The ground-state spin of spins 5/2 on a polyhedron of 5 quadrilaterals and 6 pentagons

All 16 sites have spin s = 5/2. H = Σ J Sᵢ·Sⱼ over 25 bonds:
J = 4 on 1–2, 1–13, 2–6, 5–6, 5–8, 8–9, 9–10, 10–11, 11–12, 12–13
J = 1 on 1–7, 2–3, 3–4, 3–14, 4–5, 4–16, 6–7, 7–8, 7–10, 7–12, 9–16, 11–15, 13–14, 14–15, 15–16
Without diagonalizing, which total spin from 0 to 40 has the least energy E(S)? M is the total Sᶻ.

Bounds are rounded outwards (lower ones down, upper ones up). Differences and the percentage come from the printed bounds.

Lieb–Mattis fails on the loop 1–2–3–14–13–1, with its 5 antiferromagnetic bonds. A best collinear state turns 2, 4, 5, 7, 9, 11, 13, 14 down and frustrates 4–5, 13–14, 15–16, for an energy −343.75 + 2×18.75 = −306.25 and |M| = 0. A matrix-product state certifies E(0) ≤ −354.02. Any sector with a lower bound above that is out.

Split H − 10M into solvable pieces, whose minima add up to a lower bound. S(A) sums the spins on the sites A, and a ⊗ b → c gives the sizes of two spins and of their sum. M′ is a piece's own M:
  1.5 S₁·S₂ − 3M′ is least at 5/2 ⊗ 5/2 → 1: 1.5×(−7.75) − 3×1 = −14.625; likewise S₁·S₁₃, S₂·S₆, S₅·S₆, S₅·S₈, S₈·S₉, S₉·S₁₀, S₁₀·S₁₁, S₁₁·S₁₂ and S₁₂·S₁₃
  S₂·S₃ − 2M′ is least at 5/2 ⊗ 5/2 → 1: −7.75 − 2×1 = −9.75; likewise S₄·S₅, S₉·S₁₆, S₁₁·S₁₅ and S₁₃·S₁₄
  S₃·S₄ − 4M′ is least at 5/2 ⊗ 5/2 → 3: −2.75 − 4×3 = −14.75; likewise S₃·S₁₄, S₄·S₁₆, S₁₄·S₁₅ and S₁₅·S₁₆
  2 S₂·S(1,6) is least at 5/2 ⊗ 5 → 5/2: 2×(−15) = −30; likewise S₅·S(6,8), S₉·S(8,10), S₁₁·S(10,12) and S₁₃·S(1,12)
  0.5 S(1,6)·S(2,7) − 2M′ is least at 5 ⊗ 5 → 3: 0.5×(−24) − 2×3 = −18; likewise S(1,12)·S(7,13), S(5,7)·S(6,8), S(7,9)·S(8,10) and S(7,11)·S(10,12)
Bonds in several pieces get their full J: 2 + 1.5 + 0.5 = 4 on 1–2; 2×0.5 = 1 on 1–7 (and bonds equivalent by symmetry). The pieces' fields total 2×3 + 2×2 = 10 on 1, 2, 5, 6, 8…13; 2×4 + 2 = 10 on 3, 4, 14, 15, 16; 5×2 = 10 on 7. The sum is −10×14.625 − 5×9.75 − 5×14.75 − 5×30 − 5×18 = −508.75, so at M = S, E(S) ≥ −508.75 + 10S. That reaches −354.02 at S ≈ 15.47, and excludes S ≥ 16.

A moment bound minimizes ⟨H⟩ requiring only ⟨O†O⟩ ≥ 0 for spin polynomials O of a given degree (at degree 3, scalars and vectors on connected sites), and that S² acts as S(S+1) in the moments used. Optimality adds two facts about a sector's lowest state: ⟨[H, Sᵢ·Sⱼ×Sₖ]⟩ = 0, and ⟨[O, [H, O]]⟩ ≥ 0 for O = Σ c Sᵢ·Sⱼ. Certified bounds on E(S) (costs are for S = 0), with a dash where one wasn't run:
S | multiplets | degree 1 (18 moments, <0.1 s) ≥ | degree 2 (810, 1 s) ≥ | + optimality (810, 3 s) ≥ | + degree 3 (3102, 18 s) ≥ | trial ≤
0 | 1.7×10⁹ | −437.43 | −356.24 | −355.98 | −354.85 | −354.02
1 | 4.9×10⁹ | −437.81 | −355.79 | −355.53 | −354.35 | −353.37
2 | 7.9×10⁹ | −437.14 | −354.76 | −354.50 | −353.27 | –
3 | 1.0×10¹⁰ | −435.69 | −353.20 | – | – | –
4 | 1.2×10¹⁰ | −433.60 | −351.12 | – | – | –
5 | 1.4×10¹⁰ | −430.98 | −348.50 | – | – | –
6 | 1.4×10¹⁰ | −427.85 | −345.34 | – | – | –
7 | 1.4×10¹⁰ | −424.19 | −341.61 | – | – | –
8 | 1.4×10¹⁰ | −420.00 | −337.30 | – | – | –
9 | 1.3×10¹⁰ | −415.29 | −332.44 | – | – | –
10 | 1.1×10¹⁰ | −410.05 | −327.01 | – | – | –
11 | 1.0×10¹⁰ | −404.29 | −321.02 | – | – | –
12 | 8.5×10⁹ | −398.00 | −314.47 | – | – | –
13 | 7.0×10⁹ | −391.19 | −307.37 | – | – | –
14 | 5.6×10⁹ | −383.84 | −299.69 | – | – | –
15 | 4.3×10⁹ | −375.97 | −291.40 | – | – | –
The spins not listed are already excluded.

Degree 1 removes none; degree 2 removes S = 3 to 15; optimality removes none; degree 3 removes S = 2. E(0) is enclosed to 0.83 (0.23% of 354.02). The bounds don't decide between S = 0 and 1. The trial energy for S = 1 is 0.65 above that for 0, and E(1) is enclosed to 0.98.

Uncertified, symmetrized ⟨Sᵢ·Sⱼ⟩ at S = 0 in the last relaxation (trial state in brackets), for one bond of each symmetry class: −7.09 (−7.10) on 1–2, −6.33 (−6.33) on 1–7, −2.21 (−2.12) on 2–3, −5.67 (−5.57) on 3–4.